Weighted clusters for the spin-1/2 Heisenberg model in a field on the ruby lattice with centred squares, J = (1, 1, 1), h = 2.5

Spins 1/2 sit on the infinite ruby lattice with centred squares. Its 2D cell has nine sites (A1 to A6, B1 to B3), and A4(0,1) is A4 shifted by (0,1) cells. Each cell's 24 bonds form three symmetry classes:
class 1, J₁ = 1: A1–A3, A1–A5, A2–A4, A2–A6, A3–A5, A4–A6 (making triangles)
class 2, J₂ = 1: A1–A2, A1–A4(0,1), A2–A3(−1,0), A3–A6(0,1), A4–A5(−1,0), A5–A6 (making hexagons)
class 3, J₃ = 1: A1–B1, A1–B2, A2–B1, A2–B3(−1,0), A3–B2, A3–B3, A4–B2(0,−1), A4–B3(−1,0), A5–B1, A5–B3, A6–B1, A6–B2(0,−1) (spokes, making a connected net)
H = Σ J Sᵢ·Sⱼ − h Σ Sᶻᵢ counts each bond once, with h = 2.5 and ħ = 1. Bound the ground-state energy per site, e.

Bounds are rounded outwards (lower ones down, upper ones up), and the levels in the term-by-term sum down. Gaps and percentages come from the printed numbers.

Let c₁, c₂, c₃ be the means of ⟨S·S⟩ over each class and m(A), m(B) those of ⟨Sᶻ⟩ over each letter's sites. Then e = (2/3)c₁ + (2/3)c₂ + (4/3)c₃ − (5/3)m(A) − (5/6)m(B). Let each bond take the field (5/12)|J| from an A site and 0.625 |J| from a B site. One bond splits by its total Sᶻ, with levels −0.75, 0.25, −1/6, 2/3 in classes 1 and 2; −0.25 ± √(0.5² + (5/48)²), −13/48, 37/48 in class 3. Term by term, e ≥ −(4/3) × 0.75 − (4/3) × 0.7608 = −2.0144.

Any state bounds e from above. These repeat a unit along the given cell vectors, perhaps with commuting or disjoint gates on top, so that interval arithmetic can evaluate them on the infinite lattice.
optimized unit | repeated by | e ≤
27 unentangled spins | (1,1) (1,−2) | −0.7738
27 spins with 72 commuting gates exp(−iθSᶻSᶻ), one a bond, in local axes | (1,1) (1,−2) | −0.8380
one 16-site and one 2-site cluster | (1,0) (1,−2) | −0.8321
one 16-site and one 2-site cluster joined by three 4-site gates | (1,0) (1,−2) | −0.8507

For Anderson's cluster bound, spread one cell's total couplings, 6 for c₁, 6 for c₂, 12 for c₃, −15 for m(A) and −7.5 for m(B), over the matching terms in a cluster, to make an operator W. Averaged over its symmetry copies, ⟨W⟩ = 9e in the ground state, so e ≥ λ/9 for its lowest eigenvalue λ. The weights can be tuned, and other terms added with weights that cancel over equivalent places, since neither changes that average. These are six of 50 clusters tried with tuned weights, each the best trade-off of bound and simplicity in its size range, except V, picked as a weaker contrast:
I, A1 with two of its six neighbours and three further sites: A1, A3, A5, B3, A2(1,0), A4(1,0)
II, A1 with two of its six neighbours and five further sites: A1, A3, A5, B3, A2(1,0), A4(1,0), A6, A6(0,1)
III, A1 with four of its six neighbours and five further sites: A1, A3, A5, B3, B1, B2, A2(1,0), A4(1,0), A6, A6(0,1)
IV, a class-1 triangle with its nine neighbours: A1, A3, A5, B1, B2, B3, A2, A6, A2(1,0), A4(1,0), A4(0,1), A6(0,1)
V, a square with eight of its eleven neighbours: A1, A2, A6, A5, B2, B3, B2(0,−1), B3(−1,0), A3(−1,0), A3(0,−1), A4(1,0), A4(0,1)
VI, A1 with its six neighbours and seven further sites: A1, A3, A5, B3, B1, B2, A2, A4(0,1), A6, A6(0,1), A2(1,0), A4(1,0), A3(−1,0), A5(−1,1)

The table has certified lower bounds on e, with the number of free weights in brackets. The gap is from a row's best bound to the best trial state's energy, relative to that energy's magnitude, 0.8507.
cluster | sites | bonds by class | equal weights | tuned weights | added pair terms | added three-site terms | gap | seconds
I | 6 | 4+2+4 | −1.1378 | −0.9835 (5) | −0.9831 (11) | −0.9817 (21) | 15% | 0.3
II | 8 | 4+4+4 | −1.1641 | −0.9287 (7) | −0.9246 (19) | −0.9176 (46) | 7.9% | 1
III | 10 | 4+4+10 | −1.0795 | −0.9242 (11) | −0.9211 (37) | −0.9147 (142) | 7.5% | 7
IV | 12 | 6+6+12 | −0.9976 | −0.9130 (3) | −0.9129 (7) | −0.9125 (16) | 7.3% | 2
V | 12 | 2+6+8 | −1.2315 | −1.1069 (3) | −1.1019 (9) | −1.0928 (16) | 28% | 3
VI | 14 | 6+8+12 | −1.0685 | −0.9081 (17) | −0.8983 (77) | not run | 5.6% | 48
On VI, tuned weights close 74% of the gap from −1.0685 and added pair terms 4.5%. The 10 sites of III beat the 12 of V by 0.1781.

Number the sites of IV from 1 to 12. Each row's terms share its weight evenly.
for | terms | equal weight | mean in a ground state of that W | tuned weight
c₁ | 1–2, 1–3, 2–3 | 3 | −0.144 | 5.3
c₁ | 7–8, 9–10, 11–12 | 3 | −0.067 | 0.7
c₂ | 1–7, 1–11, 2–9, 2–12, 3–8, 3–10 | 6 | −0.404 | 6
c₃ | 1–4, 1–5, 2–5, 2–6, 3–4, 3–6 | 6 | −0.119 | 6.4
c₃ | 4–7, 4–8, 5–11, 5–12, 6–9, 6–10 | 6 | 0.165 | 5.6
m(A) | 1, 2, 3 | −5 | −0.089 | −9.3
m(A) | 7, 8, 9, 10, 11, 12 | −10 | 0.306 | −5.7
m(B) | 4, 5, 6 | −7.5 | 0.478 | −7.5
Equal weights let m(A) be −0.089 on site 1 but 0.306 on the equivalent site 7. Tuning gives these two terms the weights −3.1 and −0.95, and both means become 0.133 in a mixture of the tuned W's lowest states. For total Sᶻ = 0, 1, 2, 3, 4, W's lowest levels are −7.4697, −7.9965, −8.2209, −8.2148, −7.8758, and no other sector goes below the least of them. With these rounded weights, interval Cholesky factorization proves W ≥ −8.2209, so e ≥ −0.9135. The table's −0.9130 comes from a separate certificate, with the weights tuned to seven decimals.

The best lower bound is the table's entry for VI with added pair terms, whose certificate isn't printed. So −0.8983 ≤ e ≤ −0.8507, which is 0.0769 to 0.1245 below the unentangled state's −0.7738. Diagonalizing 9 sites with periods (1,0) (0,1) gives an uncertified −0.8536.
uncertified mean | optimum of cluster VI | best trial state | difference × coefficient in e
c₁ | −0.1677 | −0.1431 | 0.0164
c₂ | −0.3202 | −0.1979 | 0.0815
c₃ | 0.0266 | 0.0533 | 0.0356
m(A) | 0.1321 | 0.1803 | −0.0803
m(B) | 0.4659 | 0.4728 | −0.0058
The last column adds up to 0.0474, which differs from cluster VI's gap of 0.0476 owing to rounding.

Retuning cluster IV, without added terms, at other values of h gives these bounds, beside some of its uncertified means:
h | e ≥ | m(A) | m(B)
1 | −0.6227 | 0.02 | 0.39
1.5 | −0.7043 | 0.06 | 0.42
2 | −0.8008 | 0.08 | 0.44
3 | −1.0483 | 0.17 | 0.50
3.5 | −1.1989 | 0.27 | 0.50
4.5 | −1.5834 | 0.42 | 0.50
Used as a trial state at another h, the original ground state has energy e + (−(2/3)m(A) − (1/3)m(B))(h − 2.5), which can't be below that row's bound. Since e ≤ −0.8507, h = 3.5 gives (2/3)m(A) + (1/3)m(B) ≤ (−1.1989 + 0.8507)/(−1) ≤ 0.349 and h = 1 gives (2/3)m(A) + (1/3)m(B) ≥ (−0.6227 + 0.8507)/1.5 ≥ 0.152.